The mixture A₃B₂ in a three-dimensional trap, with Coulomb forces

Three bosons A of mass 1 and two bosons B of mass 3 move in ℝ³, each with p²/2m + ½mx² (ħ = ω = 1). A pair at distance r has V = 1/r for AA, V = 0.5/r for AB and V = 0.25/r for BB. E is the ground-state energy.

Bounds, including those on the pairs' levels, are rounded outwards (lower ones down, upper ones up). The gap and percentages come from the printed numbers.

The total mass is 3 + 6 = 9. Post's identity makes H − 3/2 a sum of pair terms ½wp² + ½kr² + V, with k = mm′/9 and w = (m + m′)²/(9mm′). Bazley's projection certifies their levels.
pair | number | k | w | √(wk) | first order | level ≥
AA | 3 | 1/9 | 4/9 | 0.2222 | 0.3333 + 0.7979 | 0.9251
AB | 6 | 1/3 | 16/27 | 0.44444 | 0.6667 + 0.4886 | 1.1008
BB | 1 | 1 | 4/9 | 0.66667 | 1.0000 + 0.3455 | 1.3254
So E ≥ 1.5 + 3 × 0.9251 + 6 × 1.1008 + 1.3254 = 12.2055.

The internal kinetic energy of A₃ and B₂ can be reshared, since any normalized mix of pᵢ − P/N, pⱼ − P′/N′ and two species' relative momentum is conjugate to r, with P and P′ their total momenta. A share s from N bosons of total mass M gives like pairs w = 4s/M, and n unlike pairs √w = Σ√(s(N − 1)²/Mn) + √((M + M′)²/9MM′n). A gives 0.25 (was 1/3) to AA and 0.75 (was 2/3) to AB; B gives 0.29 (was 1/3) to AB and 0.71 (was 2/3) to BB (0.47 s to optimize).
pair | w, rounded down | √(wk) | first order | level ≥
AA | 0.25 × 4/3 ≥ 0.33333 | 0.19245 | 0.2887 + 0.8574 | 0.8962
AB | [√(0.75 × 2/9) + √(0.29 × 1/36) + √(1/12)]² ≥ 0.61885 | 0.4542 | 0.6813 + 0.4833 | 1.1121
BB | 0.71 × 2/3 ≥ 0.47333 | 0.6880 | 1.0320 + 0.3401 | 1.3532
Now E ≥ 1.5 + 3 × 0.8962 + 6 × 1.1121 + 1.3532 = 12.2144.

From above take exp(−½Σar²), with a = 0.029 for AA, 0.26 for AB and 0.86 for BB. A pair has ⟨r²⟩ = (3/2)R and ⟨1/r⟩ = 2/√(πR), where R is its resistance in a network of conductances a. Modes within A have stiffness 3 × 0.029 + 2 × 0.26 = 0.607 and within B have stiffness 3 × 0.26 + 2 × 0.86 = 2.5. Energies are rounded up.
pair | R | (3/4)a(1/m + 1/m′) | (3/4)kR | ⟨V⟩ | all such pairs
AA | 2/0.607 ≈ 3.295 | 0.0435 | 0.2746 | 0.6217 | 2.8194
AB | (2/3)/0.607 + (1/2)/2.5 + 1/1.560 ≈ 1.9393 | 0.2600 | 0.4849 | 0.4052 | 6.9006
BB | 2/2.5 ≈ 0.8000 | 0.4300 | 0.6000 | 0.3154 | 1.3454
With the centre of mass, E ≤ 12.5654.

So 12.2144 ≤ E ≤ 12.5654. The gap 0.3510 is 7.6% of the trial state's Σ|⟨V⟩| = 4.61, and resharing closed 2% of Post's. Gaussians of the unrounded widths overshoot the reshared levels by totals of 0.2279 for AA, 0.1040 for AB and 0.0059 for BB, leaving 0.0132 for the trial state's extra kinetic energy and rounding.

Scaling every V gives:
V for AB | A's share to AB | Post | reshared | upper
0.1/r | 0.73 | 8.580 | 8.585 | 8.606
2/r | 0.69 | 22.005 | 22.007 | 24.059